Cutting the cation of isobenzofuran into fragments: lower bounds in the Hubbard model

The neutral parent is C₈H₆O, with the SMILES c1ccc2cocc2c1. Its nine heavy atoms, numbered in that order, have one π orbital each, and the 10 bonds are 1–2–…–9, 1–9 and 4–8. The Hamiltonian is H = −t Σ hᵢⱼ + Σ εᵢnᵢ + U Σ nᵢ↑nᵢ↓, where hᵢⱼ = Σσ (c†ᵢσ cⱼσ + h.c.) hops along a bond. Here t = 1 and U = 4, so energies are in units of t. The site energy εᵢ is −4 on oxygen 6, and 0 elsewhere.

We bound E₀, the lowest energy of this finite lattice model with nine π electrons, using interacting pieces of at most six atoms.

Bounds are rounded outwards (lower ones down, upper ones up). Gaps and percentages come from the printed numbers.

From above, the best determinant found gives −9.470 and a Lanczos vector of spin 1/2 over 15,876 determinants gives E₀ ≤ −10.627, with a hopping energy of −9.64. For a lower bound, put xᵢ = nᵢ − 1 and qᵢ = xᵢ²/2. Since Σxᵢ = 0, the on-site terms equal 4Σqᵢ − 4x₆ − 4, and any multiple μΣxᵢ can be subtracted. If H is cut into pieces, E₀ is at least the sum of their lowest eigenvalues, each taken over all electron numbers N and spins S (Anderson's bound).

Start with the pentagons and hexagons. Each term is shared equally among those of the two pieces that contain it. Here μ = −1.2, which leaves a constant of −4.

piece | how many | N, S | energy ≥
−(h₁₂ + h₁₉ + h₂₃ + h₃₄ + h₈₉) − 0.5h₄₈ + 4(q₁ + q₂ + q₃ + q₉) + 2(q₄ + q₈) + 1.2(x₁ + x₂ + x₃ + x₉) + 0.6(x₄ + x₈) | 1 | 6, 0 | −3.733
−(h₄₅ + h₅₆ + h₆₇ + h₇₈) − 0.5h₄₈ + 2(q₄ + q₈) + 4(q₅ + q₆ + q₇) + 0.6(x₄ + x₈) + 1.2(x₅ + x₇) − 2.8x₆ | 1 | 6, 0 | −3.638

So E₀ ≥ −4 − 3.733 − 3.638 = −11.371. The pieces' ground states disagree: ⟨h₄₈⟩ is 0.62 in {4, 5, 6, 7, 8} but 0.76 in {1, 2, 3, 4, 8, 9} (the symmetry-averaged trial state has 0.89), and ⟨q₄⟩ is 0.136 in {1, 2, 3, 4, 8, 9} but 0.150 in {4, 5, 6, 7, 8} (the trial state has 0.150). Moving a little of a term to the piece where it contributes the higher energy raises the sum.

The next table tunes the shares, then adds a free-electron piece that spans the whole graph (its minimum is −Σ|one-electron levels|), and then lets overlapping pieces trade terms Sᵢ·Sⱼ, xᵢxⱼ and longer hops that cancel in the sum. Each entry has its own tuned μ.

pieces | how many | atoms in each | equal | tuned | free piece | trades | gap/hopping energy | seconds
bonds | 10 | 2 | −17.70 | −17.12 | −14.29 | −14.29 | 38% | 0.7
stars (an atom and its neighbours) | 9 | 3–4 | −12.68 | −11.94 | −11.94 | −11.85 | 13% | 1.2
connected triples | 13 | 3 | −13.30 | −12.71 | −12.53 | −12.35 | 18% | 1.5
pentagons and hexagons | 2 | 5–6 | −11.33 | −11.30 | −11.30 | −11.28 | 6.8% | 3.9
connected sets of four | 19 | 4 | −13.33 | −11.70 | −11.70 | −11.40 | 8.0% | 5.3
bonds with all their neighbours | 10 | 4–6 | −12.60 | −11.57 | −11.57 | −11.19 | 5.8% | 11

For the bonds with all their neighbours, the three steps remove 52%, 0% and 19% of the equal shares' gap.

Here is a whole certificate on the pentagons and hexagons, with the shares from the column “tuned” rounded. Here μ = −1.3, which leaves a constant of −4. A piece's slack is its mean in the trial state less its bound.

piece | copies | N, S | energy ≥ | slack
−(h₁₂ + h₁₉ + h₂₃ + h₃₄ + h₈₉) − 0.5h₄₈ + 4(q₁ + q₂ + q₃ + q₉) + 2(q₄ + q₈) + 1.3(x₁ + x₂ + x₃ + x₉) + 0.7(x₄ + x₈) | 1 | 5, 1/2 | −3.747 | 0.369
−(h₄₅ + h₅₆ + h₆₇ + h₇₈) − 0.5h₄₈ + 2(q₄ + q₈) + 4(q₅ + q₆ + q₇) + 0.6(x₄ + x₈) + 1.3(x₅ + x₇) − 2.7x₆ | 1 | 5, 1/2 | −3.576 | 0.327

So E₀ ≥ −4 − 3.747 − 3.576 = −11.323. The slacks add up to 0.696, which is this certificate's gap, and 53% of that lies in the piece on {1, 2, 3, 4, 8, 9}. The best entry in the table of all the cuts gives −11.19 ≤ E₀ ≤ −10.627.